Weighted cluster bounds for the Hubbard model on the two-leg ladder with flux π at n = 1/4

Spin-½ electrons move on an infinite one-dimensional lattice with sites A and B in each cell. Each cell's bonds, with the far end's cell offset in brackets, are of two types:
  α: A–A(1), with t = 1; B–B(1), with t = −1
  β (rungs): A–B, with t = 1.5
Each site has three bonds.

  H = −Σ_bonds t T_ij + Σ_sites U d_i,

with T_ij = Σ_σ (c†_iσ c_jσ + h.c.), n_i = n_i↑ + n_i↓ and d_i = n_i↑ n_i↓. Here U = 6. There are n = 1/4 electrons per site, or 1/2 per cell, and e is the ground-state energy per site. How well do clusters of 2 to 8 sites, and stars, bound e from below?

Bounds are rounded outwards (lower ones down, upper ones up), and levels are rounded down unless marked “about”; a tiny safety margin can shift even round values. Unless stated otherwise, gaps and percentages come from the printed numbers.

Single bonds. Sharing each site's terms equally among its bonds writes H − μ Σ n_i, with μ = −3, as a sum of two-site operators h.
  α, 2 per cell: h = −T_12 + 2(d_1 + d_2) + (n_1 + n_2). Its covalent and even ionic singlets form [[2, −2], [−2, 4]]. With N = 0 to 4 electrons the lowest levels are 0, 0, 3 − √5 ≥ 0.7639, 4 and 8.
  β, 1 per cell: h = −1.5 T_12 + 2(d_1 + d_2) + (n_1 + n_2). Its covalent and even ionic singlets form [[2, −3], [−3, 4]]. The levels are 0, −0.5, 3 − √10 ≥ −0.1623, 3.5 and 8.
A cell has ⟨Σ n_i⟩ = 0.5, so e ≥ [2 × (0) − 0.5 − 3 × 0.5]/2 = −1.0000.

Stars. Give each site its own terms, with μ = −2, and half of each of its bonds. Its neighbours then enter through a single orbital 2, with hopping ½√(Σt²).
  Σt² = 2 × 1² + 1.5², so h = −√1.0625 T_12 + 6 d_1 + 2 n_1, with lowest levels 0, 1 − 0.25√33 ≥ −0.4362, −0.8124, 6 − 0.25√273 ≥ 1.8693 and 10 for N = 0 to 4.
So e ≥ [2 × (−0.8124) − 2 × 0.5]/2 = −1.3124.

Upper bounds come from trial states. Uncorrelated sites, filled at random so as to minimize just the on-site terms, have energy 0. A Hartree–Fock state (local spins up to 0.12, a net spin of 0.12 per site) gives e ≤ −0.5865. Matrix-product states of bond dimension 16, 40 and 100 give e ≤ −0.5822, −0.5871 and −0.5885. A gap is the distance from a lower bound to −0.5885, relative to the energy 0.5885 gained over the uncorrelated sites.

Anderson's clusters. Averaging a ground state over the lattice's symmetries keeps its energy and gives equivalent terms equal means. All sites are equivalent. Symmetries may change signs of c, so within a type a hopping on a bond of opposite t counts with a minus sign. So if a cluster operator h has the same total coefficient, for each type of term, as one cell of H − μ Σ n_i, then 2e − 0.5μ = ⟨h⟩, which is at least the lowest level λ of h over all sectors of particle number and Sᶻ. Each bound has its own best μ, and a cluster's means refer to a mixture of the lowest states of h with the right density. The table gives the lower bound on e when each total is shared equally, and when the shares are optimized. Sites are named by position, so B1 is site B of cell 1.
row | sites | shape | bonds | largest sector | equal weights | optimized | gap | seconds
(a) | A0 B0 A1 | path | 1α 1β | 9 | −0.9376 | −0.8751 | 49% | <0.1
(b) | A0 B0 A1 B1 | 4-ring | 2α 2β | 36 | −0.6251 | −0.6251 | 6.2% | <0.1
(c) | A0 A1 B1 A2 | star | 2α 1β | 36 | −1.0308 | −0.8751 | 49% | <0.1
(d) | A0 B0 A1 B1 A2 | 4-ring, one dangling site | 3α 2β | 100 | −0.7279 | −0.6251 | 6.2% | 0.1
(e) | A0 B0 A1 B1 A2 B2 | two 4-rings | 4α 3β | 400 | −0.6496 | −0.6251 | 6.2% | 0.2
(f) | A0 B0 A1 B1 A2 B2 A3 | two 4-rings, one dangling site | 5α 3β | 1225 | −0.6921 | −0.6251 | 6.2% | 1
(g) | A0 B0 A1 B1 A2 B2 A3 B3 | three 4-rings | 6α 4β | 4900 | −0.6570 | −0.6251 | 6.2% | 8
With equal weights (c), (d), (e), (f) and (g) each lose to some smaller cluster.

Number the sites as listed, from 1. Row (a) has bonds α 13, β 12. Its optimized weights, at μ = −3.5, round to
  h = −2 T_13 − 1.5 T_12 + 4 d_1 + 4 d_2 + 4 d_3 + 3.5 n_1 + 1.5 n_2 + 2 n_3.
With 0, 1, 2, … electrons the lowest levels are about 0.000, 0.000, 0.82, 3.79, 8.88, 16.70, 26.00. The proved minimum gives e ≥ [−0.0001 − 3.5 × 0.5]/2 ≥ −0.8751.

Row (d) has bonds α 13 24 35, β 12 34. In its certificate, at μ = −2.5, h is the sum over rows of the coefficient times the average of the operators.
operators | equal share | mean at equal shares (uncertified) | optimized coefficient, rounded
T_ij on α bonds, total −2:
  T_13 | 1/3 | 0.55 | −1
  −T_24 | 1/3 | 0.17 | −1
  T_35 | 1/3 | 0.55 | 0
T_ij on β bonds, total −1.5:
  T_12 | 1/2 | 0.19 | −0.75
  T_34 | 1/2 | 0.62 | −0.75
d_i, total 12:
  d_1 | 1/5 | 0.00 | 2.4
  d_2 | 1/5 | 0.00 | 2.4
  d_3 | 1/5 | 0.00 | 2.4
  d_4 | 1/5 | 0.00 | 2.4
  d_5 | 1/5 | 0.00 | 2.4
n_i, total 5:
  n_1 | 1/5 | 0.22 | 1.25
  n_2 | 1/5 | 0.13 | 1.25
  n_3 | 1/5 | 0.50 | 1.25
  n_4 | 1/5 | 0.25 | 1.25
  n_5 | 1/5 | 0.15 | 0
The levels are about 0.000, 0.000, 0.000, 0.000, 0.87, 1.96, 4.36, 8.17, 12.20, 17.10, 22.00. The proved minimum gives e ≥ [−0.0001 − 2.5 × 0.5]/2 ≥ −0.6251. Equal weights let ⟨T_34⟩ exceed ⟨T_12⟩ by 0.43, and the optimum brings both to about 0.30.

Reweighting (d) gains 0.1028, or 74% of its gap at equal weights. By the unrounded bounds of separate runs, reweighting only n_i gives 58% of that gain, only T_ij gives 31% and only d_i gives under 1%. Reweighting all but n_i gives 31%, all but T_ij gives 58% and all but d_i gives over 99%.

The gap 0.0366 of (d) splits among the terms of H by the difference of their uncertified means (each T as on the first bond of its type):
term | coefficient per site | mean in the bound | in the best trial state | part of the gap
T_ij on α bonds | −1 | 0.4000 | 0.3582 | 0.0418
T_ij on β bonds | −0.75 | 0.3000 | 0.3142 | −0.0107
d_i | 6 | 0.0000 | 0.0009 | 0.0054
These approximate parts add up to 0.0365.

Result: −0.6251 ≤ e ≤ −0.5885, a gap of 6.2%. The lower bound comes from row (d), as worked above.